Temple and Schur bounds for Fe₄ as a sulfide-bridged cubane

All 4 sites are Fe²⁺ (s = 2). H = Σ J Sᵢ·Sⱼ over 6 bonds (model values, cm⁻¹):
J = 180 on 1–4
J = 170 on 2–4
J = 150 on 1–2, 1–3, 2–3
J = 130 on 3–4
Bound E(S), the lowest energy of total spin S, and find the ground state's spin.

Bounds are rounded outwards (lower ones down, upper ones up), and the squared elements w and the terms of Schur's sum are rounded up. Errors and differences come from the printed numbers.

With S(…) summing spins, H is H₀ = 150 S₁·S₂ + 170 S(1,2)·S₄ + 150 S(1,2,4)·S₃ plus V = 10 S₁·S₄ − 20 S₃·S₄. If S(1,2) and S(1,2,4) have spins a and b, H₀ has Kambe's levels ε = −10 a(a+1) + 10 b(b+1) + 75 S(S+1) − 1860. Piece by piece,
  10 S₁·S₄ ≥ −10×2×(2 + 1) = −60
  −20 S₃·S₄ ≥ −20×2×2 = −80
So V ≥ −60 − 80 = −140.

By Weyl, a sector's nth level is at least its nth ε − 140; ρ is this bound for n = 2. Its first Kambe state has ⟨H⟩ = η ≥ E, where each bond of V adds J × projection factors × the dot product of the groups it joins. V's squared elements w to other states follow from 6j symbols, and only nonzero ones are listed. Temple gives E ≥ η − Σw/(ρ − η) if η < ρ. The Schur complement gives E ≥ L if L < ρ and Σ w/(ε − 140 − L) ≤ η − L.

S = 0, 5 multiplets: (a, b) = (4, 2) at ε = −2000, (3, 2) at −1920, (2, 2) at −1860, (1, 2) at −1820, …
  η = −2000 + 10×(1/2)×(−10) − 20×(−2/3)×(−6) = −2130, and ρ = −2060.
  To (3, 2) at −1920: w = 10²×9/7 < 128.572
  Temple: E ≥ −2130 − 128.572/70 ≥ −2131.837.
  Schur: L = −2131.791 works, as 128.572/71.791 ≤ 1.790921 ≤ 1.791.

S = 1, 12 multiplets: (a, b) = (4, 2) at ε = −1850, (3, 1) at −1810, (4, 3) at −1790, (3, 2) at −1770, …
  η = −1850 + 10×(1/2)×(−10) − 20×(−2/3)×(−5) = −5900/3, between −1966.6667 and −1966.6666, and ρ = −1950.
  To (4, 3) at −1790: w = 20²×20/9 < 888.9
  To (3, 2) at −1770: w = 10²×9/7 < 128.6
  Temple: E ≥ −1966.6667 − 1017.5/16.6666 ≥ −2027.717, worse than Weyl's −1990.
  Schur: L = −1984.654 works, as 888.9/54.654 + 128.6/74.654 ≤ 16.2642 + 1.7227 = 17.9869 ≤ 17.9873.

Diagonalization certifies −2130.71666 ≤ E(0) ≤ −2130.71665. Errors from that upper end, relative to η − E ≈ −2130 + 2130.71665 = 0.71665, with Schur and Ritz keeping the lowest Kambe states exactly:
  Weyl: ≥ −2140 (1295%)
  Temple: ≥ −2131.837 (156%)
  1 state: ≥ −2131.791 (150%), ≤ −2130 (100%)
  2 states: ≥ −2130.7241 (1.0%), ≤ −2130.7114 (0.73%)
  3 states: ≥ −2130.71670 (<0.01%), ≤ −2130.71662 (<0.01%)
Second-order perturbation theory, −2130 − 128.572/80 ≈ −2131.607, is too low by 124% of η − E.

For other spins Weyl gives E(2) ≥ −1690 from (4, 2), E(3) ≥ −1240 from (4, 2), E(4) ≥ −640 from (4, 2), and no less for the rest. So S = 0 is lowest, by between −1984.654 + 2130.71665 = 146.06265 and −1966.6666 + 2130.71666 = 164.05006 cm⁻¹.